Lattice gas on the square-octagon lattice, with V₁, V₂, V₄ and W

The infinite square-octagon lattice consists of the integer points (x, y) with exactly one coordinate divisible by 3, with metric R² = x² + y². Each site has an occupation n = 0 or 1, and H = Σ V nᵢnⱼ + Σ W nᵢnⱼnₖ, counting each pair once, with couplings labelled by symmetry class. W acts on every image of the right triangle (−1,0), (1,0), (0,1) (1 per site).

class | R² | example | pairs per site
1 | 1 | (1,0) to (2,0) | 1/2
2 | 2 | (1,0) to (0,1) | 1
4 | 5 | (2,0) to (0,1) | 2

Bound the least energy per site E₀ at each density θ from 0 to 1, for (V₁, V₂, V₄, W) = (4, 2, 1, 1), (3, 2, 1, 1), (6, 3, 1, −1), (3, 3, 1, −1) and (8, 2, 2, −1).

With spatial averages θ = ⟨n⟩, P = ⟨nᵢnⱼ⟩ and T = ⟨nᵢnⱼnₖ⟩, the energy per site is E = (1/2)V₁P₁ + V₂P₂ + 2V₄P₄ + WT. An inequality that holds in every state of a small cluster can be averaged over all the cluster's symmetry images. That makes it a linear constraint on these moments in any configuration, periodic or not. Below, a, b, c, … are the values on a cluster's sites, in order, and brackets give the classes of their pairs. Coexisting domains of two structures attain the chord between their points (θ, E). Kanamori's method proves a chord to be E₀ by writing E minus the chord as a sum of nonnegative terms.

For (4, 2, 1, 1), E = 2P₁ + 2P₂ + 2P₄ + T. A search of periodic cells suggests these structures, with moments (θ, P₁, P₂, P₄, T):
I: the empty lattice; (0, 0, 0, 0, 0); E = 0
II: particles only where y ≡ 1 mod 3 (4-site cell); (1/4, 0, 0, 0, 0); E = 0
III: particles only where 2x + 3y ≡ 0, 2 mod 6 (8-site cell); (3/8, 0, 0, 1/8, 0); E = 1/4
IV: particles only where x + y ≡ 2 mod 3 (4-site cell); (1/2, 0, 1/4, 1/4, 0); E = 1
V: vacancies only where 2x + 3y ≡ 0, 2 mod 6 (8-site cell); (5/8, 1/4, 1/4, 3/8, 1/8); E = 15/8
VI: vacancies only where y ≡ 2 mod 3 (4-site cell); (3/4, 1/2, 1/2, 1/2, 1/4); E = 13/4
VII: the full lattice; (1, 1, 1, 1, 1); E = 7

Chord I–II is exact, as E = 2P₁ + 2P₂ + 2P₄ + T ≥ 0.
On the 6-site cluster a (1,0), b (2,0), c (0,1), d (3,1), e (0,2), f (1,3), add these lines, whose means follow the arrows:
  −(a + b + c + e) → −4θ
  ab + ce → 2P₁
  ac + bd + ef → 3P₂
  ad + ae + bc + cf → 4P₄
  be − df → 0, in a further class 5, with R² = 8
Over 2⁶ states the least sum is −1, so L₁ = 1 − 4θ + 2P₁ + 3P₂ + 4P₄ ≥ 0.
Chord II–III is exact, as E − (2θ − 1/2) = (1/2)L₁ + P₁ + (1/2)P₂ + T ≥ 0.
On the triangle a (1,0), b (2,0), c (0,1) [ab in class 1; ac in 2; bc in 4], the integer N = a+b+c has ⟨N⟩ = 3θ and ⟨N²⟩ = 3θ + 2P₁ + 2P₂ + 2P₄, so (N−1)(N−2) ≥ 0 gives L₂ = 1 − 3θ + P₁ + P₂ + P₄ ≥ 0.
Chord III–IV is exact, as E − (6θ − 2) = 2L₂ + T ≥ 0.
On the square a (0,−1), b (−1,0), c (1,0), d (0,1), add:
  −(a + b + c + d) → −4θ
  abc + abd + acd + bcd → 4T
Over 2⁴ states the least sum is −2, so L₃ = 1 − 2θ + 2T ≥ 0.
Chord IV–V is exact, as E − (7θ − 5/2) = 2L₂ + (1/2)L₃ ≥ 0.
On (1,0), (0,1) [in class 2], L₄ = ⟨(1−a)(1−b)⟩ = 1 − 2θ + P₂ ≥ 0.
On (1,0), (2,0) [in class 1], L₅ = ⟨(1−a)(1−b)⟩ = 1 − 2θ + P₁ ≥ 0.
On a (0,−1), b (1,0), c (2,0), d (0,1) [bc in 1; ac, cd in 4; abd in T], L₆ = ⟨abcd + a(1−b)(1−c)(1−d) + (1−a)(1−c)(1−d) + (1−a)(1−b)(1−c)⟩ = 2 − 5θ + P₁ + 2P₄ + T ≥ 0.
Chord V–VI is exact, as E − (11θ − 5) = 2L₄ + L₅ + L₆ ≥ 0.
On (2,0), (0,1) [in class 4], L₇ = ⟨(1−a)(1−b)⟩ = 1 − 2θ + P₄ ≥ 0.
On (−1,0), (1,0), (0,1) [ac, bc in class 2; abc in T], L₈ = ⟨c(1−a)(1−b)⟩ = θ − 2P₂ + T ≥ 0.
Chord VI–VII is exact, as E − (15θ − 8) = 4L₄ + 2L₅ + 2L₇ + L₈ ≥ 0.

So at chemical potential μ the ground state has θ = 1/4 for 0 < μ < 2, θ = 3/8 for 2 < μ < 6, θ = 1/2 for 6 < μ < 7, θ = 5/8 for 7 < μ < 11 and θ = 3/4 for 11 < μ < 15. A linear program at fixed θ also bounds E₀, starting from the range that the one-site moment leaves each term alone (Fréchet's inequalities). The table gives its bound at the θ of II, III, IV, V and VI as larger clusters are admitted, and the worst gap there, relative to the 365/512 by which V beats a random arrangement with the same θ, which has E = 1325/512.

θ | 1/4 | 3/8 | 1/2 | 5/8 | 3/4 | gap
each term alone (Fréchet) | 0 | 0 | 0 | 3/2 | 13/4 | 140%
plus L on ≤ 3 sites | 0 | 1/4 | 1 | 7/4 | 13/4 | 18%
plus L on ≤ 4 sites | 0 | 1/4 | 1 | 15/8 | 13/4 | 0
plus L on ≤ 6 sites | 0 | 1/4 | 1 | 15/8 | 13/4 | 0

For (3, 2, 1, 1), E = (3/2)P₁ + 2P₂ + 2P₄ + T. The candidates are:
I: θ = 0, E = 0
II: θ = 1/4, E = 0
III: θ = 3/8, E = 1/4
VIII: particles only where x ≡ 1, 2 mod 3 (4-site cell); (1/2, 1/2, 0, 0, 0); E = 3/4
V: θ = 5/8, E = 7/4
VI: θ = 3/4, E = 3
VII: θ = 1, E = 13/2

Chord I–II is exact, as E = (3/2)P₁ + 2P₂ + 2P₄ + T ≥ 0.
Chord II–III is exact, as E − (2θ − 1/2) = (1/2)L₁ + (1/2)P₁ + (1/2)P₂ + T ≥ 0.
Chord III–VIII is exact, as E − (4θ − 5/4) = (1/4)L₁ + L₂ + (1/4)P₂ + T ≥ 0.
Chord VIII–V is exact, as E − (8θ − 13/4) = L₂ + (1/4)L₃ + L₄ + (1/2)L₆ ≥ 0.
Chord V–VI is exact, as E − (10θ − 9/2) = 2L₄ + (1/2)L₅ + L₆ ≥ 0.
Chord VI–VII is exact, as E − (14θ − 15/2) = 4L₄ + (3/2)L₅ + 2L₇ + L₈ ≥ 0.
So θ = 1/4 for 0 < μ < 2, θ = 3/8 for 2 < μ < 4, θ = 1/2 for 4 < μ < 8, θ = 5/8 for 8 < μ < 10 and θ = 3/4 for 10 < μ < 14. At θ = 1/2 the linear program's bound, with Fréchet's inequalities always kept, drops from 3/4 to 1/2 without L₂. No other single L matters there.

For (6, 3, 1, −1), E = 3P₁ + 3P₂ + 2P₄ − T. The candidates are:
I: θ = 0, E = 0
II: θ = 1/4, E = 0
III: θ = 3/8, E = 1/4
IX: particles only where 3x + y ≡ 0, 1, 5 mod 6 (8-site cell); (1/2, 0, 0, 1/2, 0); E = 1
X: vacancies only at (0,−1), (3,−1), (0,1), (3,1), (−1,3), (1,3), with periods (6,0), (0,6) (16-site cell); (5/8, 1/4, 1/4, 3/8, 1/4); E = 2
XI: vacancies only where 3x + y ≡ 0 mod 6 (8-site cell); (3/4, 1/2, 1/2, 1/2, 1/2); E = 7/2
VII: θ = 1, E = 7

On the sites of L₈, ⟨ac(1−b) + bc(1−a)⟩ = 2P₂ − 2T, so L₉ = P₂ − T ≥ 0.
Chord I–II is exact, as E = L₉ + 3P₁ + 2P₂ + 2P₄ ≥ 0.
Chord II–III is exact, as E − (2θ − 1/2) = (1/2)L₁ + L₉ + 2P₁ + (1/2)P₂ ≥ 0.
Chord III–IX is exact, as E − (6θ − 2) = 2L₂ + L₉ + P₁ ≥ 0.
Chord IX–X is exact, as E − (8θ − 3) = 2L₂ + L₅ + L₉ ≥ 0.
On the sites of L₁, add:
  −(d + f) − 3(a + b + c + e) → −14θ
  ab + ce → 2P₁
  ac + bd + ef → 3P₂
  ad + ae + bc + cf → 4P₄
  be − df → 0, in class 5
Over 2⁶ states the least sum is −6, so L₁₀ = 6 − 14θ + 2P₁ + 3P₂ + 4P₄ ≥ 0.
Chord X–XI is exact, as E − (12θ − 11/2) = (1/2)L₄ + 2L₅ + L₉ + (1/2)L₁₀ ≥ 0.
Chord XI–VII is exact, as E − (14θ − 7) = 2L₄ + 3L₅ + 2L₇ + L₉ ≥ 0.
So θ = 1/4 for 0 < μ < 2, θ = 3/8 for 2 < μ < 6, θ = 1/2 for 6 < μ < 8, θ = 5/8 for 8 < μ < 12 and θ = 3/4 for 12 < μ < 14. At θ = 5/8 the linear program's bound drops from 2 to 13/8 without L₉. No other single L matters there.

For (3, 3, 1, −1), E = (3/2)P₁ + 3P₂ + 2P₄ − T. The candidates are:
I: θ = 0, E = 0
II: θ = 1/4, E = 0
III: θ = 3/8, E = 1/4
VIII: θ = 1/2, E = 3/4
X: θ = 5/8, E = 13/8
XI: θ = 3/4, E = 11/4
VII: θ = 1, E = 11/2

Chord I–II is exact, as E = L₉ + (3/2)P₁ + 2P₂ + 2P₄ ≥ 0.
Chord II–III is exact, as E − (2θ − 1/2) = (1/2)L₁ + L₉ + (1/2)P₁ + (1/2)P₂ ≥ 0.
Chord III–VIII is exact, as E − (4θ − 5/4) = (1/4)L₁ + L₂ + L₉ + (1/4)P₂ ≥ 0.
Chord VIII–X is exact, as E − (7θ − 11/4) = L₂ + (1/4)L₄ + L₉ + (1/4)L₁₀ ≥ 0.
Chord X–XI is exact, as E − (9θ − 4) = (1/2)L₄ + (1/2)L₅ + L₉ + (1/2)L₁₀ ≥ 0.
Chord XI–VII is exact, as E − (11θ − 11/2) = 2L₄ + (3/2)L₅ + 2L₇ + L₉ ≥ 0.
So θ = 1/4 for 0 < μ < 2, θ = 3/8 for 2 < μ < 4, θ = 1/2 for 4 < μ < 7, θ = 5/8 for 7 < μ < 9 and θ = 3/4 for 9 < μ < 11. At θ = 1/2 the linear program's bound drops from 3/4 to 1/2 without L₂ and 1/4 without L₉. No other single L matters there.

For (8, 2, 2, −1), E = 4P₁ + 2P₂ + 4P₄ − T. The candidates are:
I: θ = 0, E = 0
II: θ = 1/4, E = 0
XII: particles only where x + y ≡ 0 mod 2 (8-site cell); (1/2, 0, 1/2, 0, 1/2); E = 1/2
XI: θ = 3/4, E = 9/2
VII: θ = 1, E = 9

Chord I–II is exact, as E = L₉ + 4P₁ + P₂ + 4P₄ ≥ 0.
On a (1,0), b (2,0), c (0,1), d (3,1), e (0,2), f (3,2), g (1,3), k (2,3), add:
  −(a + b + c + d + e + f + g + k) → −8θ
  ab + ce + df + gk → 4P₁
  ac + bd + eg + fk → 4P₂
  ad + ae + bc + bf + cg + dk + ek + fg → 8P₄
Over 2⁸ states the least sum is −2, so L₁₁ = 1 − 4θ + 2P₁ + 2P₂ + 4P₄ ≥ 0.
Chord II–XII is exact, as E − (2θ − 1/2) = L₉ + (1/2)L₁₁ + 3P₁ + 2P₄ ≥ 0.
On the sites of L₁₁, add:
  −3(a + b + c + d + e + f + g + k) → −24θ
  ab + ce + df + gk → 4P₁
  ac + bd + eg + fk → 4P₂
  ad + ae + bc + bf + cg + dk + ek + fg → 8P₄
Over 2⁸ states the least sum is −10, so L₁₂ = 5 − 12θ + 2P₁ + 2P₂ + 4P₄ ≥ 0.
Chord XII–XI is exact, as E − (16θ − 15/2) = 3L₅ + 2L₇ + L₉ + (1/2)L₁₂ ≥ 0.
Chord XI–VII is exact, as E − (18θ − 9) = L₄ + 4L₅ + 4L₇ + L₉ ≥ 0.
So θ = 1/4 for 0 < μ < 2, θ = 1/2 for 2 < μ < 16 and θ = 3/4 for 16 < μ < 18.

The searches whose results were kept took 0.4 s.